A spin-4 Bose gas with collision energies 2, 3, 6, 0, 5: bounds for all particle numbers

N bosons of spin f = 4 share one spatial mode, so each has 9 states. With n_F the number of pairs of total spin F = 0, 2, 4, 6, 8,
H = 2 n₀ + 3 n₂ + 6 n₄ + 5 n₈.
Bound the ground-state energy E_N for every N, and the energy per pair e = lim 2E_N/N².

Bounds are rounded outwards (lower ones down, upper ones up). Gaps and percentages come from the printed numbers, and pair fractions are rounded to sum to 1.

The energy per pair is linear in the fractions x_F of pairs with each F, and any condensate bounds it from above. In one Zeeman state the x_F are squared Clebsch–Gordan coefficients, and the energies are about 5 for |4⟩, 2.667 for |3⟩, 4.042 for |2⟩, 3.686 for |1⟩ and 3.530 for |0⟩. The lowest has x = (0, 0, 0, 7/15, 8/15). Among all superpositions of two Zeeman states, the following have the two lowest interior minima. The state √p |3⟩ + √(1 − p) |−1⟩ has (8/3) p² + (3690/1001) (1 − p)² + (514/143) p(1 − p), which is at most 2.393 at p = 0.685. The state √p |3⟩ + √(1 − p) |−2⟩ has (8/3) p² + (578/143) (1 − p)² + (501/143) p(1 − p), which is 75677/31460 ≤ 2.406 at p = 393/550. Varying all 9 amplitudes gives e ≤ 2.350, with x ≈ (0, 0.129, 0.033, 0.485, 0.353).

For k = 1, …, 8, the rank-k multipole's square, N + 2 Σ R_k(F) n_F with the 6j symbol R_k(F) = 9{4 4 F; 4 4 k}, isn't negative. So G_k = Σ R_k(F) x_F ≥ −1/(N − 1), which tends to 0. Minimizing over the x_F under such conditions bounds e from below. Start from e ≥ 0 at x₆ = 1, and each time impose the violated one that gains most. Bounds come from the unrounded minima.
1. G₃ = (−770 x₀ − 167 x₂ + 365 x₄ − 119 x₆ + 196 x₈)/770 is −0.155 there. Imposing G₃ ≥ 0 gives e ≥ 1.475, at x₄ = 119/484 and x₆ = 365/484. In its place, G₂ (which was −0.51) would give 0.678.
2. G₂ = (1540 x₀ + 883 x₂ − 230 x₄ − 791 x₆ + 784 x₈)/1540 is −0.424 there. Imposing G₂ ≥ 0 gives e ≥ 2.274, at x₂ ≈ 0.103, x₆ ≈ 0.504 and x₈ ≈ 0.393. In its place, G₁ (which was −0.085) would give 1.559.
All 8 now hold. As Σ x_F = 1,
2 x₀ + 3 x₂ + 6 x₄ + 5 x₈ = 6529/2871 + (135/29) G₃ + (790/261) G₂ + (432/319) x₀ + (343/174) x₄,
so for every N, (6529/2871) N(N − 1) − (2005/261) N ≤ 2E_N ≤ 2.350 N(N − 1).

Unrounded, the best condensate has G₁ ≈ 0.18, G₂ ≈ 4.9×10⁻⁶, G₃ ≈ 0.0024, G₄ ≈ 0.18, G₅ ≈ 0.26, G₆ ≈ 0.049, G₇ ≈ 0.072, G₈ ≈ 0.072. With its energy rounded up to 2.350, the excess of 0.076 over 2.274 comes from the certificate's terms (multiplier times value in the unrounded state), led by (343/174)·0.0327 for x₄ (85%) and (135/29)·0.00243 for G₃ (15%).

Any q of the bosons have at least the q-particle ground energy, so that energy per pair also bounds e. It can be taken for the plain H, or after subtracting the best multiples of the G_k.
q | levels | e ≥, plain | e ≥, with G_k | gap | time
2 | 5 | 0.000 | 2.274 | 6.8% | <1 ms
3 | 13 | 1.131 | 2.274 | 6.8% | 80 ms
4 | 33 | 1.455 | 2.274 | 6.8% | 0.2 s
6 | 151 | 1.796 | 2.279 | 6.4% | 0.3 s
8 | 526 | 1.963 | 2.289 | 5.5% | 1 s
Gaps are shares of 52/15 − 2.350, the gain over the mean pair energy. So 2.289 ≤ e ≤ 2.350, with the lower bound from the row q = 8, whose own certificate isn't printed. With the energy capped at that upper bound, the linear program proves that the optimal condensate has x₀ ≤ 0.036 and a spin per boson, √(20 G₁), of 1.77 to 2.69.

At finite N, the bounds on E_N are:
N | ≥ (same certificate) | ≥ (linear program at this N) | ≤ (diagonalization) | ≤ (condensate)
6 | 11.0 | 11.8 | 27.0 | 35.3
8 | 32.9 | 32.9 | 55.0 | 65.8
9 | 47.2 | 47.2 | 72.1 | 84.6
12 | 104.0 | 104.0 | 138.4 | 155.1
16 | 211.4 | 211.4 | 259.3 | 282.0